Branching on symmetry in a 2-RDM bound: 5 electrons in 6 orbitals of VClS₂⁻

VClS₂⁻, trigonal planar at the metal. It lies in the yz plane. Bond lengths in Å: V–S3, V–S4 2.08. We keep 5 electrons in 6 localized ROHF/def2-SVP orbitals of the doublet, and freeze the other 68. Filled in the mean field: 1 = σ(V–S3), 2 = πx(V–S3). Half filled: 3 = dxz(V). Empty: 4 = sd(V), 5 = σ*(S3–V–S4), 6 = sd′(V).

H = Σ h_pq E_pq + ½ Σ (pq|rs)(E_pq E_rs − δ_qr E_ps), where E_pq = a_p†a_q + b_p†b_q, and a and b annihilate up and down electrons. Our bounds are for this finite model, defined by these rounded integrals, with h_pq = h_qp, (pq|rs) = (qp|rs) = (rs|pq) and all others zero. Repulsion integrals under 2 were replaced by their mean field. All energies are in millihartree.
h11 = −2121, h22 = −1670, h33 = −1738, h44 = −1415, h55 = −1521, h66 = −1231, h14 = 79, h15 = 23, h16 = 43, h23 = 63, h45 = −1, h46 = 358, h56 = 75
(11|11) = 538, (11|22) = 408, (11|33) = 378, (11|44) = 313, (11|55) = 365, (11|66) = 312, (22|22) = 407, (22|33) = 295, (22|44) = 260, (22|55) = 288, (22|66) = 254, (33|33) = 749, (33|44) = 501, (33|55) = 537, (33|66) = 492, (44|44) = 411, (44|55) = 393, (44|66) = 371, (55|55) = 474, (55|66) = 396, (66|66) = 381
(12|12) = 44, (13|13) = 5, (14|14) = 7, (15|15) = 48, (16|16) = 9, (23|23) = 12, (24|24) = 7, (25|25) = 6, (26|26) = 4, (34|34) = 13, (35|35) = 19, (36|36) = 10, (45|45) = 12, (46|46) = 69, (56|56) = 17
(11|14) = −23, (11|15) = 25, (11|16) = −24, (11|23) = −7, (11|45) = 3, (11|46) = −57, (11|56) = −25, (22|14) = −9, (22|15) = 31, (22|16) = −19, (22|23) = 9, (22|46) = −34, (22|56) = −20, (33|14) = −31, (33|15) = −104, (33|16) = 15, (33|23) = −58, (33|46) = −179, (44|14) = −17, (44|15) = −59, (44|16) = 11, (44|23) = −33, (44|46) = −110, (55|14) = −25, (55|15) = −70, (55|16) = 3, (55|23) = −33, (55|46) = −114, (66|14) = −18, (66|15) = −57, (66|16) = 8, (66|23) = −31, (66|46) = −106
(12|24) = 8, (12|25) = 9, (12|26) = −3, (12|35) = 5, (13|35) = −7, (14|15) = 5, (14|23) = 4, (14|45) = −4, (14|46) = 12, (14|56) = 5, (15|16) = −13, (15|23) = 17, (15|45) = −3, (15|46) = 35, (15|56) = −5, (16|23) = −5, (16|45) = 4, (16|46) = −6, (23|45) = −2, (23|46) = 18, (24|35) = 2, (25|26) = −2, (25|34) = 2, (26|35) = −2, (34|36) = −4, (45|56) = −7

We want a narrow window on the energy E of the lowest doublet. Does symmetry help more than further positivity conditions? The variational 2-RDM (two-electron reduced density matrix) lower bound, or bootstrap, is a semidefinite program. Its unknowns are the one- and two-body moments (expectation values), and it minimizes ⟨H⟩ under conditions that the true state meets. The moments that it finds, the minimizer, need not be those of any state. They can be taken real, and averaged over spin rotations and the changes of orbitals' signs that leave H unchanged. For an open shell, averaging over rotations makes the program smaller but the bound weaker. We start with the sum rules ⟨N⟩ = 5, ⟨E_pq N⟩ = 5⟨E_pq⟩ and ⟨S²⟩ = ¾, and with ⟨O†O⟩ ≥ 0 for every O that removes two electrons (the P condition), adds two (Q) or moves one (G). Our plan from the start is to branch on a symmetry. In the first step we compare that with some cheap conditions, and then we set a target for the gap. At each later step we try further conditions, going on to larger ones, up to a limit, if none gains much. We shortlist them by their results, and from that list keep the cheapest that meets the target, or else the cheapest that gains at least three quarters as much as the best.

For orbital 1, say, α1 = a1†a1, β1 = b1†b1, α1′ = 1 − α1, n1 = E11, m1 = 2 − n1, q1 = n1 − 1, S1 is its spin, and z1, s1 and d1 project on zero, single and double occupation. A configuration lists the number of electrons in each orbital. The upper bound comes from a trial state, here the lowest doublet eigenvector, at −5506.161. Its main configurations, with their weights rounded down, are 221000 99.3%, 021020 0.23%, 121010 0.10%, 112010 0.09%, 212000 0.04%, 021011 0.03%. Numbers are computed in floating point unless they are called proved. Proved bounds are rounded outwards. Unproved energies and gains can be off by 1 in their last digit, as we round them so that they add up. Working uses the printed numbers, an expectation value given without working uses the unrounded moments, and a 0 may be a small number rounded.

Step 1. P, Q and G give −5507.285, which leaves a gap of 1.124. We show a few of the moments, rounded, in units of 10⁻⁴. We mostly pick ones that differ a lot from the trial state's, or that a test below depends on.
moment | meaning | trial state | minimizer
n4 | electrons in sd(V) | 7 | 89
q3 | excess electrons in dxz(V) | 12 | −60
s3 | dxz(V) singly occupied | 9980 | 9920
S1·S4 | spin correlation of σ(V–S3) and sd(V) | 0 | 6
S4·S5 | spin correlation of sd(V) and σ*(S3–V–S4) | −2 | 4
E64 | an electron from sd(V) to sd′(V) | −4 | −29
E51E32 | electrons from σ(V–S3) to σ*(S3–V–S4) and from πx(V–S3) to dxz(V) | −440 | −660
Against the trial state, the minimizer changes the terms of H that move no electrons by +2.55. Among the others, it saves most on moving an electron from sd(V) to sd′(V) (−0.95), then two electrons from σ(V–S3) and πx(V–S3) to dxz(V) and σ*(S3–V–S4) (−0.75), then an electron from σ(V–S3) to σ*(S3–V–S4) (−0.74).

To find the numbered tests, we scan thousands of simple inequalities at the minimizer, and pick a few that it breaks, favouring short ones with a large estimated gain. For contrast, we sometimes add one that it meets.

(1) While sd(V) holds one electron, the other orbitals have spin 0 or 1, to make ½ in all. Then S4·S = ½(S² + S4² − (S − S4)²) is ¾ or −¼. So S4·S ≤ ¾ s4.
⟨S4·S⟩ = ⟨¾ s4 + S1·S4 + S2·S4 + S3·S4 + S4·S5 + S4·S6⟩ = ¾(73) + 6 + 2 + 1 + 4 + 0 ≈ 68
⟨¾ s4 − S4·S⟩ = ¾(73) − 68 = −13.25, which is impossible. The trial state gives 3.4. Mixing in 13.25/16.65 ≈ 80% of the trial state would repair it, so alone it can close at most that much of the gap.

Erdahl's T1 condition is ⟨O†O + OO†⟩ ≥ 0 for any sum O of products of three annihilators. The three-body terms cancel. T2 is like T1, but for products of a creator followed by two annihilators. Braces limit O to some orbitals. Three sets in braces give the orbitals for each of O's three factors. We can ask that a few orbitals have a positive reduced density matrix, with only the electron numbers and spins that the other orbitals can complete. Its higher moments are new unknowns, shared with any other condition on those orbitals.
A condition's cost is its number of Lagrange multipliers: one for an equation or inequality, and r(r + 1)/2 for each spin block with r rows, which makes 2034 for P, Q and G. Its least eigenvalue is that of its matrix at the current minimizer, in the moments' units, with a row for each distinct product of operators. Its gain is the rise in the bound when we add it and solve again. A density matrix has a row for each allowed state. Higher moments are chosen to make the least eigenvalue as large as possible, even where kept conditions share them.
To search for good orbitals for a type of condition, we estimate the gains of many choices, solve with up to three of the most promising, and list the best. Other candidates may just take the orbitals of a numbered test. In all we solve with 12 conditions, and list 6.
condition | cost | least eigenvalue | gain
(1) alone | 1 | – | 0.025
(1) for every choice of orbitals | 6 | – | 0.025
T1 on {1,4,5} | 37 | −7.1 | 0.015
T2 on {1,5}†{3}{1,5,6} | 99 | −8.0 | 0.071
density matrix of {1,3,5} | 104 | −0.51 | 0.132
T1 on {1}{4,5,6}{3,4,5,6} | 141 | −11 | 0.060

Now consider symmetry. Every term of H changes the number of electrons in {2,3} by an even amount, so an eigenstate can be taken to have a definite parity there, which is that of the number of singly occupied orbitals.
{2,3} is odd in the trial state, which requires −1 + s2 + s3 = 0. The minimizer has ⟨−1 + s2 + s3⟩ = −10000 + 43 + 9920 = −37, which shows that it mixes in the other parity.

We can add the density matrix of such a set with both parities, or branch: solve once with only its even states and once with only its odd ones, and take the lower of the two bounds.
orbitals | both parities | even | odd | gain
{2,3} | −5507.285 | −5498.548 | −5507.101 | 0.184
As planned, we branch on {2,3}, which gains more than the best of the conditions above, though we put a low cap on their cost. Adding all of T1 instead would gain 0.540 at a cost of 2695. The even branch is already above the trial state, so only the odd one needs more work, and its gap is 0.940. We set a target of 0.1. From now on, a density matrix keeps only the states that can occur in that branch.

Step 2. The unit is now 10⁻⁵.
moment | meaning | trial state | minimizer
n4 | electrons in sd(V) | 72 | 547
n4n5 | electrons in sd(V) times electrons in σ*(S3–V–S4) | 34 | 725
q3n5 | excess electrons in dxz(V) times electrons in σ*(S3–V–S4) | 67 | −572
S1·S3 | spin correlation of σ(V–S3) and dxz(V) | −77 | −181
E51 | an electron from σ(V–S3) to σ*(S3–V–S4) | −2452 | −2546

(2) This tests the spins and occupations of σ(V–S3), dxz(V) and σ*(S3–V–S4) with the T2 operators u = b1†a1a3 and v = b5†a3a5, writing (u,v) for ⟨u†v + vu†⟩.
(u,u) = ⟨α1β1′α3 + α1′β1α3′⟩ = ⟨½ m1 − z1 + ⅔ S1·S3⟩ = ½(957) − 361 + ⅔(−181) ≈ −3.2, which is already impossible
(v,v) = ⟨α3α5β5′ + α3′α5′β5⟩ = ⟨½ n5 − d5 + ⅔ S3·S5⟩ = ½(976) − 379 + ⅔(−38) ≈ 84
(u,v) = ⟨a1†b5†b1a5⟩ = ⟨−⅔ S1·S5⟩ = −⅔(−92) ≈ 61
For O = 3u − 2v, (O,O) = 9(−3.2) + 4(84) − 12(61) ≈ −425, which is impossible. The trial state gives 435. So alone it can close at most 425/860 ≈ 49% of the gap.

(3) An odd number of electrons in σ(V–S3), dxz(V), σ*(S3–V–S4) and sd′(V) leaves a net spin. With Y = m1 − q3 − n5 − n6 and T = S1 + S3 + S5 + S6, Y + 2Tz is odd, so its square is at least 1, and averaging over rotations gives 3Y² + 4T² ≥ 3.
⟨Y²⟩ = ⟨1 + m1 + n5 + n6 + 2 z1 − s3 + 2 d5 + 2 d6 − 2 m1q3 − 2 m1n5 − 2 m1n6 + 2 q3n5 + 2 q3n6 + 2 n5n6⟩ = 100000 + 957 + 976 + 158 + 2(361) − 99552 + 2(379) + 2(28) − 2(−512) − 2(1620) − 2(198) + 2(−572) + 2(−114) + 2(100) = 291
⟨T²⟩ = ⟨¾ s1 + ¾ s3 + ¾ s5 + ¾ s6 + 2 S1·S3 + 2 S1·S5 + 2 S1·S6 + 2 S3·S5 + 2 S3·S6 + 2 S5·S6⟩ = ¾(235) + ¾(99552) + ¾(218) + ¾(102) + 2(−181) + 2(−92) + 2(−14) + 2(−38) + 2(0) + 2(−33) ≈ 74364
⟨3Y² + 4T² − 3⟩ = 3(291) + 4(74364) − 300000 = −1671, which is impossible. The trial state gives 201.

(4) Let T = S1 + S3 + S5, the spin of σ(V–S3), dxz(V) and σ*(S3–V–S4), and X = s3 − s1 − s5. If just 3 is singly occupied, X = 1 and a spin is left over, so T² ≥ ¾. Otherwise X ≤ 0. So T² ≥ ¾X.
⟨T² − ¾X⟩ = ⟨(3/2) s1 + (3/2) s5 + 2 S1·S3 + 2 S1·S5 + 2 S3·S5⟩ = (3/2)(235) + (3/2)(218) + 2(−181) + 2(−92) + 2(−38) = 57.5, so it holds. The trial state gives 450.

Doublet or quartet limits O to that spin.
We solve with 13 conditions, and list 8.
condition | cost | least eigenvalue | gain
(2) alone | 1 | – | 0.017
(3) alone | 1 | – | 0.050
T1 on {1,5}{1,5}{2,3} | 39 | −41 | 0.035
quartet T2 on {1,3,5} | 45 | −89 | 0.068
quartet T1 on {1,3,4,5,6} | 55 | −79 | 0.073
quartet T2 on {1,5}†{1,4,5}{3,4,5} | 78 | −91 | 0.073
density matrix of {1,3,5} | 99 | −10 | 0.241
(2) for every choice of orbitals | 120 | – | 0.017
We keep the density matrix of {1,3,5}, and the gap falls to 0.699.

Step 3. The unit is now 10⁻⁴.
moment | meaning | trial state | minimizer
m2 | holes in πx(V–S3) | 23 | 65
n4 | electrons in sd(V) | 7 | 56
n4n5 | electrons in sd(V) times electrons in σ*(S3–V–S4) | 3 | 51
q3n5 | excess electrons in dxz(V) times electrons in σ*(S3–V–S4) | 7 | −29
E64 | an electron from sd(V) to sd′(V) | −4 | −15

(5) This tests the amplitude for moving an electron from σ*(S3–V–S4) to sd′(V) with the T1 operators u = a1a3a5, v = a1a2a5 and w = a1a3a6.
(u,u) = ⟨α1α3α5 + α1′α3′α5′⟩ = ⟨¼ m1 + ¼ n5 − ¼ m1q3 − ¼ m1n5 + ¼ q3n5 + ⅓ S1·S3 + ⅓ S1·S5 + ⅓ S3·S5⟩ = 1
(v,v) = ⟨α1α2α5 + α1′α2′α5′⟩ = ⟨½ n5 + ¼ m1m2 − ¼ m1n5 − ¼ m2n5 + ⅓ S1·S2 + ⅓ S1·S5 + ⅓ S2·S5⟩ = 0
(w,w) = ⟨α1α3α6 + α1′α3′α6′⟩ = ⟨¼ m1 + ¼ n6 − ¼ m1q3 − ¼ m1n6 + ¼ q3n6 + ⅓ S1·S3 + ⅓ S1·S6 + ⅓ S3·S6⟩ = 21
(u,v) = ⟨−a3†a2α1′ + a3†a2α5⟩ = ⟨−⅙ E32m1 + ⅙ E32n5 − ⅙ E31E12 − ⅙ E52E35⟩ = −2
(u,w) = ⟨−a6†a5α1′ + a6†a5α3⟩ = ⟨⅙ E65 − ⅙ E65m1 + ⅙ E65q3 − ⅙ E61E15 − ⅙ E35E63⟩ = 8
(v,w) = ⟨a3†a6†a5a2⟩ = ⟨⅙ E32E65 − ⅙ E62E35⟩ = 0
For O = 3u + 2v − w, (O,O) = 9(1) + 4(0) + 21 + 12(−2) − 6(8) − 4(0) = −42, which is impossible. The trial state gives 20.4. So alone it can close at most 42/62.4 ≈ 67% of the gap.

(6) This tests the amplitude for moving a pair from sd(V) to σ*(S3–V–S4) with the T2 operators u = b4†a1a5, v = b4†a1a6 and w = b5†a1a4.
(u,u) = ⟨α1β4′α5 + α1′β4α5′⟩ = ⟨½ n5 + ¼ m1n4 − ¼ m1n5 − ¼ n4n5 + ⅓ S1·S4 + ⅓ S1·S5 + ⅓ S4·S5⟩ = ½(90) + ¼(34) − ¼(142) − ¼(51) + ⅓(−1) + ⅓(−10) + ⅓(−5) ≈ −0.1, which is already impossible
(v,v) = ⟨α1β4′α6 + α1′β4α6′⟩ = ⟨½ n6 + ¼ m1n4 − ¼ m1n6 − ¼ n4n6 + ⅓ S1·S4 + ⅓ S1·S6 + ⅓ S4·S6⟩ = ½(21) + ¼(34) − ¼(22) − ¼(8) + ⅓(−1) + ⅓(−2) + ⅓(1) ≈ 10.8
(w,w) = ⟨α1α4β5′ + α1′α4′β5⟩ = ⟨½ n4 − ¼ m1n4 + ¼ m1n5 − ¼ n4n5 + ⅓ S1·S4 + ⅓ S1·S5 + ⅓ S4·S5⟩ = ½(56) − ¼(34) + ¼(142) − ¼(51) + ⅓(−1) + ⅓(−10) + ⅓(−5) ≈ 37
(u,v) = ⟨a6†a5 − a6†a5α1′ − a6†a5β4⟩ = ⟨½ E65 − ⅙ E65m1 − ⅓ E65n4 − ⅙ E61E15 − ⅙ E45E64⟩ = ½(−25) − ⅙(−44) − ⅓(−15) − ⅙(−34) − ⅙(14) ≈ 3.2
(u,w) = ⟨−a5†b5†b4a4⟩ = ⟨−½ E54²⟩ = −½(15) = −7.5
(v,w) = ⟨−a6†b5†b4a4⟩ = ⟨−½ E54E64⟩ = −½(−4) = 2
For O = 6u − 2v + w, (O,O) = 36(−0.1) + 4(10.8) + 37 − 24(3.2) + 12(−7.5) − 4(2) ≈ −98, which is impossible. The trial state gives 125. So alone it can close at most 98/223 ≈ 44% of the gap.

(7) Let T = S1 + S5, the spin of σ(V–S3) and σ*(S3–V–S4), and R = S − T. They must couple to spin ½, so T·S = ½(S² + T² − R²) is 0 if T² = 0, and otherwise has these ranges: T² = ¾, −¼ to ¾; T² = 2, −½ to 1. So T² + 3 T·S ≥ 0.
⟨T²⟩ = ⟨¾ s1 + ¾ s5 + 2 S1·S5⟩ = 21
⟨T·R⟩ = ⟨S1·S2 + S1·S3 + S1·S4 + S1·S6 + S2·S5 + S3·S5 + S4·S5 + S5·S6⟩ = −26
With T·S = T² + T·R, ⟨T² + 3 T·S⟩ = ⟨4 T² + 3 T·R⟩ = 4(21) + 3(−26) = 6, so it holds. The trial state gives 45.

T2′ extends T2 by letting each of its two squares add its own single annihilators, on any of the same orbitals, to O.
We solve with 23 conditions, and list 11.
condition | cost | least eigenvalue | gain
(5) alone | 1 | – | 0.013
(6) alone | 1 | – | 0.008
T1 on {1}{1,5}{2,3} | 24 | −3.3 | 0.008
quartet T2 on {1,3,5}†{2,6}{4,6} | 45 | −1.5 | 0.003
quartet T2 on {1,4,5} | 45 | −2.4 | 0.005
quartet T1 on {1,3,4,5,6} | 55 | −3.3 | 0.028
T2′ on {1,2} | 81 | 6.2 | 0.000
quartet T1 | 210 | −5.8 | 0.155
T1 on {1,2,4,6} | 220 | −4.6 | 0.050
quartet T2 on {1,4,5,6}†{1,5,6}{3,5,6} | 300 | −3.3 | 0.037
T1 on {1}{1,2,3,4}{1,3,4,5,6} | 370 | −7.7 | 0.091
We keep quartet T1, and the gap falls to 0.544.

Step 4.
moment | meaning | trial state | minimizer
m2 | holes in πx(V–S3) | 23 | 54
n4 | electrons in sd(V) | 7 | 46
m1n5 | holes in σ(V–S3) times electrons in σ*(S3–V–S4) | 126 | 140
m2n5 | holes in πx(V–S3) times electrons in σ*(S3–V–S4) | 16 | 42
E64 | an electron from sd(V) to sd′(V) | −4 | −13
Against the trial state, the minimizer changes the terms of H that move no electrons by +1.04. Among the others, it saves most on moving an electron from sd(V) to sd′(V) (−0.26), then an electron from σ(V–S3) to σ*(S3–V–S4) (−0.23), then two electrons from σ(V–S3) and πx(V–S3) to dxz(V) and σ*(S3–V–S4) (−0.21).

(8) X = m1 + m2 − n5, or 4 less the electrons in σ(V–S3), πx(V–S3) and σ*(S3–V–S4), takes integer values, so X² ≥ X.
⟨X⟩ = ⟨m1 + m2 − n5⟩ = 88 + 54 − 89 = 53
⟨X²⟩ = ⟨m1 + m2 + n5 + 2 z1 + 2 z2 + 2 d5 + 2 m1m2 − 2 m1n5 − 2 m2n5⟩ = 88 + 54 + 89 + 2(31) + 2(7) + 2(31) + 2(19) − 2(140) − 2(42) = 43
⟨½X(X − 1)⟩ = ½(43) − ½(53) = −5, which is impossible. The trial state gives 3.5.

A triangle inequality says that the probabilities of an occupation pattern on three spin orbitals and of its opposite have a nonnegative sum.
We solve with 35 conditions, and list 12. From a long list like this one we also drop some at random, but never the best of all.
condition | cost | least eigenvalue | gain
(8) for every choice of orbitals | 20 | – | 0.015
density matrix of {1,2,5} | 99 | −0.13 | 0.033
T2 on {1,5}†{3}{1,5,6} | 99 | −1.8 | 0.008
quartet T2 on {1,3,5,6} | 300 | −1.5 | 0.009
T1 on {1,5}{2,3}{4,5,6} | 308 | −6.5 | 0.086
density matrices of {1,3,4}, {1,4,5}, {1,4,6} and {4,5,6} | 393 | −0.65 | 0.099
all triangle inequalities | 440 | 1.0 | 0.000
T2′ on {1,4,5} | 606 | −8.4 | 0.011
quartet T2 on {1,2,3,4}†{1,3,4,5}{2,3,4,5} | 820 | −4.2 | 0.010
T1 on {1,2,3,4,5} | 875 | −15 | 0.068
all of T1 | 2695 | −19 | 0.240
quartet T2 | 4095 | −7.4 | 0.140
We keep all of T1, and the gap falls to 0.304.

Step 5.
moment | meaning | trial state | minimizer
d4 | sd(V) doubly occupied | 2 | 7
n4 | electrons in sd(V) | 7 | 39
q3 | excess electrons in dxz(V) | 12 | −12
q3n4 | excess electrons in dxz(V) times electrons in sd(V) | −2 | −34
E64 | an electron from sd(V) to sd′(V) | −4 | −13

(9) X = q3 + n4, the electrons in dxz(V) and sd(V) less 1, takes integer values, so X² ≥ X.
⟨X⟩ = ⟨q3 + n4⟩ = −12 + 39 = 27
⟨X²⟩ = ⟨1 + n4 − s3 + 2 d4 + 2 q3n4⟩ = 10000 + 39 − 9964 + 2(7) + 2(−34) = 21
⟨½X(X − 1)⟩ = ½(21) − ½(27) = −3, which is impossible. The trial state gives 3.3. So alone it can close at most 3/6.3 ≈ 48% of the gap.

We solve with 6 conditions, and list 5.
condition | cost | least eigenvalue | gain
(9) alone | 1 | – | 0.005
density matrix of {3,4} | 15 | −0.38 | 0.005
density matrix of {1,2,3,5} | 208 | −0.46 | 0.164
quartet T2 | 4095 | −1.7 | 0.031
T2 on {1,3,4,5,6}†{1,3,4,5}{1,2,3,5,6} | 14575 | −7.9 | 0.147
We keep the density matrix of {1,2,3,5}, and the gap falls to 0.140.

Step 6. The unit is now 10⁻⁵.
moment | meaning | trial state | minimizer
m2 | holes in πx(V–S3) | 234 | 323
n4 | electrons in sd(V) | 72 | 149
q3 | excess electrons in dxz(V) | 116 | 56
E51 | an electron from σ(V–S3) to σ*(S3–V–S4) | −2452 | −2439
E42² | a pair from πx(V–S3) to sd(V) | −2219 | −3345

We solve with 3 conditions, and list 2.
condition | cost | least eigenvalue | gain
T2′ on {1,2,3}†{3,4,5,6}{1,2,4,5,6} | 6468 | −31 | 0.061
T2 on {1,4,5,6}†{1,3,4,5,6}{1,2,3,4,5,6} | 11700 | −12 | 0.016
We keep T2′ on {1,2,3}†{3,4,5,6}{1,2,4,5,6}, and the gap falls to 0.079.

That meets the target. Without branching, the same additions and the density matrix of {2,3} with both parities would leave 0.153. For comparison, the odd branch would leave 0.343 with all of T1 at a cost of 2695, or 0.023 with all of T2′ at a cost of 30201.

For the member of the multiplet with Sz = S, which S₊ annihilates, instead of the average over rotations, P, Q and G alone would cost 5772 and leave an energy gap of 0.431.

For the conditions that we kept, the Lagrange multipliers write H as a constant plus terms with nonnegative expectation values (a sum-of-squares certificate, too long to print). Rounding them and the trial state, checking in exact arithmetic and rounding the result outwards proves that the even branch is at least −5498.549, and that −5506.240 ≤ E ≤ −5506.161.
Evaluating the certificate in the trial state shows where the remaining gap is, rounded so as to add up: 0.012 in P, 0.006 in Q, 0.013 in G, 0.001 in the density matrix of {1,3,5}, 0.001 in quartet T1, 0.015 in all of T1, 0.013 in the density matrix of {1,2,3,5} and 0.018 in T2′ on {1,2,3}†{3,4,5,6}{1,2,4,5,6}. The other condition has under 0.001.